The mixture A₂B₂C in a one-dimensional trap, with contact forces

Two bosons A of mass 3, two bosons B of mass 6 and one particle C of mass 4 move in ℝ, each with p²/2m + ½mx² (ħ = ω = 1). A pair at distance r has V = δ(r) for AA, V = 2δ(r) for AB, V = −3δ(r) for AC, V = −δ(r) for BB and V = −2δ(r) for BC. E is the ground-state energy.

Bounds, including those on the pairs' levels, are rounded outwards (lower ones down, upper ones up). The gap and percentages come from the printed numbers.

The total mass is 6 + 12 + 4 = 22. Post's identity makes H − 1/2 a sum of pair terms ½wp² + ½kr² + V, with k = mm′/22 and w = (m + m′)²/(22mm′). For gδ(r) the lowest level is η√(wk), where 2Γ(¾ − η/2)/Γ(¼ − η/2) = −γ and γ = g/(w³k)^¼.
pair | number | k | w | √(wk) | γ | η | level ≥
AA | 1 | 9/22 | 2/11 | 0.2727 | 4.491 | 1.2762 | 0.3480
AB | 4 | 9/11 | 9/44 | 0.40909 | 6.914 | 1.34758 | 0.5512
AC | 2 | 6/11 | 49/264 | 0.318182 | −12.34489779 | −76.196610 | −24.2444
BB | 1 | 18/11 | 2/11 | 0.54545 | −3.175426 | −5.01727 | −2.7367
BC | 2 | 12/11 | 25/132 | 0.454545 | −6.8164507 | −23.226624 | −10.5576
So E ≥ 0.5 + 0.3480 + 4 × 0.5512 − 2 × 24.2444 − 2.7367 − 2 × 10.5576 = −69.2879.

The internal kinetic energy of A₂ and B₂ can be reshared, since any normalized mix of pᵢ − P/N, pⱼ − P′/N′ and two species' relative momentum is conjugate to r, with P and P′ their total momenta. A share s from N bosons of total mass M gives like pairs w = 4s/M, and n unlike pairs √w = Σ√(s(N − 1)²/Mn) + √((M + M′)²/22MM′n). A gives 0.001 (was 3/11) to AA, 0.002 (was 6/11) to AB and 0.997 (was 2/11) to AC; B gives 0.002 (was 3/11) to AB, 0.422 (was 6/11) to BB and 0.576 (was 2/11) to BC (0.23 s to optimize).
pair | w, rounded down | √(wk) | γ | η | level ≥
AA | 0.001 × 2/3 ≥ 0.00066666 | 0.01651 | 301.4 | 1.4963 | 0.0247
AB | [√(0.002 × 1/24) + √(0.002 × 1/48) + √(9/176)]² ≥ 0.058427 | 0.21864 | 17.695 | 1.43766 | 0.3143
AC | [√(0.997 × 1/12) + √(25/264)]² ≥ 0.35518 | 0.440153 | −7.5874394 | −28.780278 | −12.6678
BB | 0.422 × 1/3 ≥ 0.14066 | 0.47976 | −3.84948 | −7.39251 | −3.5467
BC | [√(0.576 × 1/24) + √(4/33)]² ≥ 0.25308 | 0.52544 | −5.48453 | −15.03174 | −7.8983
Now E ≥ 0.5 + 0.0247 + 4 × 0.3143 − 2 × 12.6678 − 3.5467 − 2 × 7.8983 = −42.8970.

From above take exp(−½Σar²), with a = −0.012 for AA, 0.36 for AB, 0.5 for AC, 32 for BB and 36 for BC. A pair has ⟨r²⟩ = (1/2)R and ⟨δ⟩ = 1/√(πR), where R is its resistance in a network of conductances a. Modes within A have stiffness −2 × 0.012 + 2 × 0.36 + 1 × 0.5 = 1.196 and within B have stiffness 2 × 0.36 + 2 × 32 + 1 × 36 = 100.72. Energies are rounded up.
pair | R | (1/4)a(1/m + 1/m′) | (1/4)kR | ⟨V⟩ | all such pairs
AA | 2/1.196 ≈ 1.6722 | −0.0020 | 0.1711 | 0.4363 | 0.6054
AB | (1/2)/1.196 + (1/2)/100.72 + 1/2.4263 ≈ 0.83517 | 0.0450 | 0.1709 | 1.2348 | 5.8028
AC | (1/2)/1.196 + 1/2.412 ≈ 0.8327 | 0.0730 | 0.1136 | −1.8548 | −3.3364
BB | 2/100.72 ≈ 0.019857 | 2.6667 | 0.0082 | −4.0037 | −1.3288
BC | (1/2)/100.72 + 1/72.5902 ≈ 0.0187402 | 3.7500 | 0.0052 | −8.2426 | −8.9748
With the centre of mass, E ≤ −6.7318.

So −42.8970 ≤ E ≤ −6.7318. The gap 36.1652 is 122% of the trial state's Σ|⟨V⟩| = 29.6, and resharing closed 42% of Post's. Gaussians of the unrounded widths overshoot the reshared levels by totals of 0.5828 for AA, 4.4356 for AB, 22.0665 for AC, 1.3221 for BB and 6.0741 for BC, leaving 1.6841 for the trial state's extra kinetic energy and rounding. Attraction wins, as E is below the free 2.5. Without the trap this state has internal energy −8.332 or less, so some of the atoms bind by themselves.

Changing only AB gives:
V for AB | A's share to AB | Post | reshared | upper
−2δ(r) | 0.453 | −110.596 | −95.089 | −54.040
δ(r) | 0.001 | −69.494 | −42.949 | −10.097
4δ(r) | 0.002 | −69.168 | −42.871 | −2.836